Ising model on the three-layer fcc(111) film, with J₁, J₁′, J₁″ and h

The infinite three-layer fcc(111) film consists of the integer points (x, y, z) with x − y ≡ z mod 3 and z = 0, 2 (type A) or 1 (type B), with metric R² = x² + xy + y² + 2z². Each site has a spin σ = ±1, and H = Σ J σᵢσⱼ − Σ h σᵢ, counting each pair once, with couplings labelled by symmetry class.

class | R² | example | pairs per site
1 | 3 | (0,0,0) to (1,1,0), A–A | 2
1′ | 3 | (0,0,0) to (1,0,1), A–B | 2
1″ | 3 | (1,0,1) to (0,2,1), B–B | 1

Bound the ground-state energy per site, E₀, for (J₁, J₁′, J₁″, h) = (−5, 1, 1, 2), (5, −5, 1, 3), (1, −1, 1, 2) and (1, 1, 1, 5).

With spatial averages M = ⟨σ⟩ and C = ⟨σᵢσⱼ⟩, the energy per site is E = 2J₁C₁ + 2J₁′C₁′ + J₁″C₁″ − (2/3)hM_A − (1/3)hM_B. An inequality that holds in every state of a small cluster can be averaged over all the cluster's symmetry images. That makes it a linear constraint on these moments in any configuration, periodic or not. Below, a, b, c, … are the values on a cluster's sites, in order, and brackets give the classes of their pairs. Each step adds a constraint that the last optimum violates, and minimizes E again. The steps were picked from a wider search, with the final certificate known.

For (−5, 1, 1, 2), E = −(4/3)M_A − (2/3)M_B − 10C₁ + 2C₁′ + C₁″. Term by term, E ≥ −15 at the moments (M_A, M_B, C₁, C₁′, C₁″) = (1, 1, 1, −1, −1).
On the pair a (0,0,0), b (1,0,1) [types AB; in class 1′], L₁ = ⟨(1−a)(1−b)⟩ = 1 − M_A − M_B + C₁′ ≥ 0. It was −2 at the last optimum; now linear programming gives E ≥ −41/3 at (1, −1, 1, −1, −1).
On (1,0,1), (0,2,1) [types BB; in class 1″], L₂ = ⟨(1+a)(1+b)⟩ = 1 + 2M_B + C₁″ ≥ 0. It was −2; now E ≥ −13 at (0, 0, 1, −1, −1).
On the equilateral triangle a (0,0,0), b (0,−1,1), c (1,0,1) [types ABB; ab, ac in class 1′; bc in 1″], ⟨(a+b+c)²⟩ = 3 + 4C₁′ + 2C₁″ ≥ 1, as the sum is odd, so L₃ = 1 + 2C₁′ + C₁″ ≥ 0. It was −2; now E ≥ −37/3 at (1, 0, 1, 0, −1).
On (1,0,1), (2,1,1), (0,2,1) [types BBB; all pairs in class 1″], (a+b+c)² ≥ 1 gives L₄ = 1 + 3C₁″ ≥ 0. It was −2; now E ≥ −109/9 at (1, −1/3, 1, −1/3, −1/3).
The certificate is E + 109/9 = (4/3)L₁ + (1/3)L₂ + (1/3)L₃ + (1/9)L₄ + 10(1 − C₁), in which no term is negative. From above, a search of periodic cells suggests σ = −1 only where 3x + z ≡ 1, 4 mod 9 (9-site cell). Per cell 0 of 18, 12 of 18 and 6 of 9 pairs are antiparallel, which matches the optimum, so E₀ = −109/9.
Relative to the ordering energy (a uniformly random configuration’s energy minus this one’s), 109/9, the gap went 24%, 13%, 7.3%, 1.8%, 0, and dropping one constraint reopens it to 7.3% (L₁), 3.7% (L₃) or 1.8% (L₄). Dropping just L₂ costs nothing. For general couplings the multipliers are 2h/3 on L₁, h/6 on L₂, (3J₁′ − h)/3 on L₃, (6J₁″ + h − 6J₁′)/18 on L₄ and −2J₁ on (1 − C₁). Varying h alone, the proof holds for 0 ≤ h ≤ 3.

For (5, −5, 1, 3), E = −2M_A − M_B + 10C₁ − 10C₁′ + C₁″. With L₁ to L₄, E ≥ −70/3 at (1, 1, −1, 1, −1/3).
On (0,0,0), (1,1,0) [types AA; in class 1], L₅ = ⟨(1−a)(1−b)⟩ = 1 − 2M_A + C₁ ≥ 0. It was −2; now E ≥ −64/3 at (0, 1, −1, 1, −1/3).
On the sites of L₂, L₆ = ⟨(1−a)(1−b)⟩ = 1 − 2M_B + C₁″ ≥ 0. It was −4/3; now E ≥ −62/3 at (0, 1/3, −1, 1, −1/3).
On (0,0,0), (1,1,0), (1,0,1) [types AAB; ab in 1; ac, bc in 1′], (a+b−c)² ≥ 1 gives L₇ = 1 + C₁ − 2C₁′ ≥ 0. It was −2; now E ≥ −32/3 at (0, 1/3, −1, 0, −1/3).
On (2,−1,0), (0,0,0), (1,1,0) [types AAA; all pairs in class 1], (a+b+c)² ≥ 1 gives L₈ = 1 + 3C₁ ≥ 0. It was −2; now E ≥ −8 at (1/3, 1/3, −1/3, 1/3, −1/3).
On the regular tetrahedron a (2,−1,0), b (0,0,0), c (1,1,0), d (1,0,1) [types AAAB; ab, ac, bc in 1; ad, bd, cd in 1′], ⟨(a+b+c−d−1)²⟩ = 5 − 6M_A + 2M_B + 6C₁ − 6C₁′ ≥ 1, so L₉ = 2 − 3M_A + M_B + 3C₁ − 3C₁′ ≥ 0. It was −2/3; now E ≥ −68/9 at (1/9, 1/3, −1/3, 1/3, −1/3).
On the regular tetrahedron a (0,0,0), b (0,−1,1), c (1,0,1), d (−1,1,1) [types ABBB; ab, ac, ad in 1′; bc, bd, cd in 1″], ⟨(b+c+d−a−1)²⟩ = 5 + 2M_A − 6M_B − 6C₁′ + 6C₁″ ≥ 1, so L₁₀ = 2 + M_A − 3M_B − 3C₁′ + 3C₁″ ≥ 0. It was −8/9; now E ≥ −112/15 at (1/5, 3/5, −1/3, 1/3, 1/5).
The certificate is E + 112/15 = (7/10)L₆ + (19/5)L₇ + (41/30)L₈ + (7/10)L₉ + (1/10)L₁₀. Take σ = −1 only where 4x − y ≡ 0, 1, 2, 5, 12 mod 15 (15-site cell). Per cell 20 of 30, 10 of 30 and 6 of 15 pairs are antiparallel, which matches the optimum, so E₀ = −112/15.
Relative to the ordering energy, 112/15, the gap went 213%, 186%, 177%, 43%, 7.1%, 1.2%, 0, and dropping one constraint reopens it to 4.2% (L₆), 58% (L₇), 37% (L₈), 4.2% (L₉) or 1.2% (L₁₀). The simpler choice of σ = −1 only where 3x + z ≡ 0, 2 mod 9 (9-site cell) has moments (1/3, 1, −1/3, 1/3, 1), so the certificate's nonzero term is L₁₀ = 4/3, and it lies (1/10)·(4/3) = 2/15 above the lower bound.

For (1, −1, 1, 2), E = −(4/3)M_A − (2/3)M_B + 2C₁ − 2C₁′ + C₁″. With L₁ to L₁₀, E ≥ −17/9 at (1/3, 1/3, −1/3, 1/9, −1/3).
The certificate is E + 17/9 = (1/18)L₄ + (1/3)L₆ + (1/6)L₈ + (1/2)L₉ + (1/6)L₁₀. Take σ = −1 only where 3x + z ≡ 0, 7, 8 mod 9 (9-site cell). Per cell 12 of 18, 8 of 18 and 6 of 9 pairs are antiparallel, which matches the optimum, so E₀ = −17/9.
Relative to the ordering energy, 17/9, dropping one constraint reopens the gap to 18% (L₈), 16% (L₉) or 7.8% (L₁₀). Dropping just L₄ or L₆ costs nothing. As C₁′ = 1/9 + (5/36)L₄ + (1/3)L₆ + (1/12)L₈ − (1/12)L₉ − (1/4)L₁₀, any configuration within ε of E₀ has 1/9 − (3/2)ε ≤ C₁′ ≤ 1/9 + (5/2)ε.

For (1, 1, 1, 5), E = −(10/3)M_A − (5/3)M_B + 2C₁ + 2C₁′ + C₁″. With L₁ to L₁₀, E ≥ −10/3 at (1/3, 1/3, −1/3, −1/3, −1/3).
On the sites of L₉, ⟨(a+b+c+d−1)²⟩ = 5 − 6M_A − 2M_B + 6C₁ + 6C₁′ ≥ 1, so L₁₁ = 2 − 3M_A − M_B + 3C₁ + 3C₁′ ≥ 0. It was −4/3; now E ≥ −74/27 at (5/9, 1/3, 1/9, −1/9, −1/3).
On the sites of L₁₀, ⟨(a+b+c+d−1)²⟩ = 5 − 2M_A − 6M_B + 6C₁′ + 6C₁″ ≥ 1, so L₁₂ = 2 − M_A − 3M_B + 3C₁′ + 3C₁″ ≥ 0. It was −8/9; now E ≥ −5/2 at (1/2, 1/2, 0, 0, 0).
The certificate is E + 5/2 = (1/8)L₁ + (15/16)L₅ + (3/16)L₆ + (17/48)L₁₁ + (13/48)L₁₂. Take σ = −1 only at (0,0,0), (0,2,1), (2,0,2), with periods (2,2,0), (−2,4,0) (12-site cell). Per cell 12 of 24, 12 of 24 and 6 of 12 pairs are antiparallel, which matches the optimum, so E₀ = −5/2.
Relative to the ordering energy, 5/2, the gap went 33%, 9.6%, 0, and dropping one constraint reopens it to 6.7% (L₁), 20% (L₅), 2.9% (L₆), 19% (L₁₁) or 9.6% (L₁₂). For general couplings the multipliers are (4J₁′ + 3h − 12J₁ − 6J₁″)/8 on L₁, (6J₁″ + 5h − 4J₁ − 12J₁′)/16 on L₅, (12J₁ − 12J₁′ − 2J₁″ + h)/16 on L₆, (36J₁ + 12J₁′ − 6J₁″ − 5h)/48 on L₁₁ and (12J₁′ + 18J₁″ − 12J₁ − h)/48 on L₁₂. Varying J₁′ alone, the proof holds for 3/4 ≤ J₁′ ≤ 5/4. Below 3/4 the structure is beaten by σ = −1 only where 3x + z ≡ 0, 7, 8 mod 9 (9-site cell), with moments (1/3, 1/3, −1/3, 1/9, −1/3).

The searches whose results were kept took 0.7 s.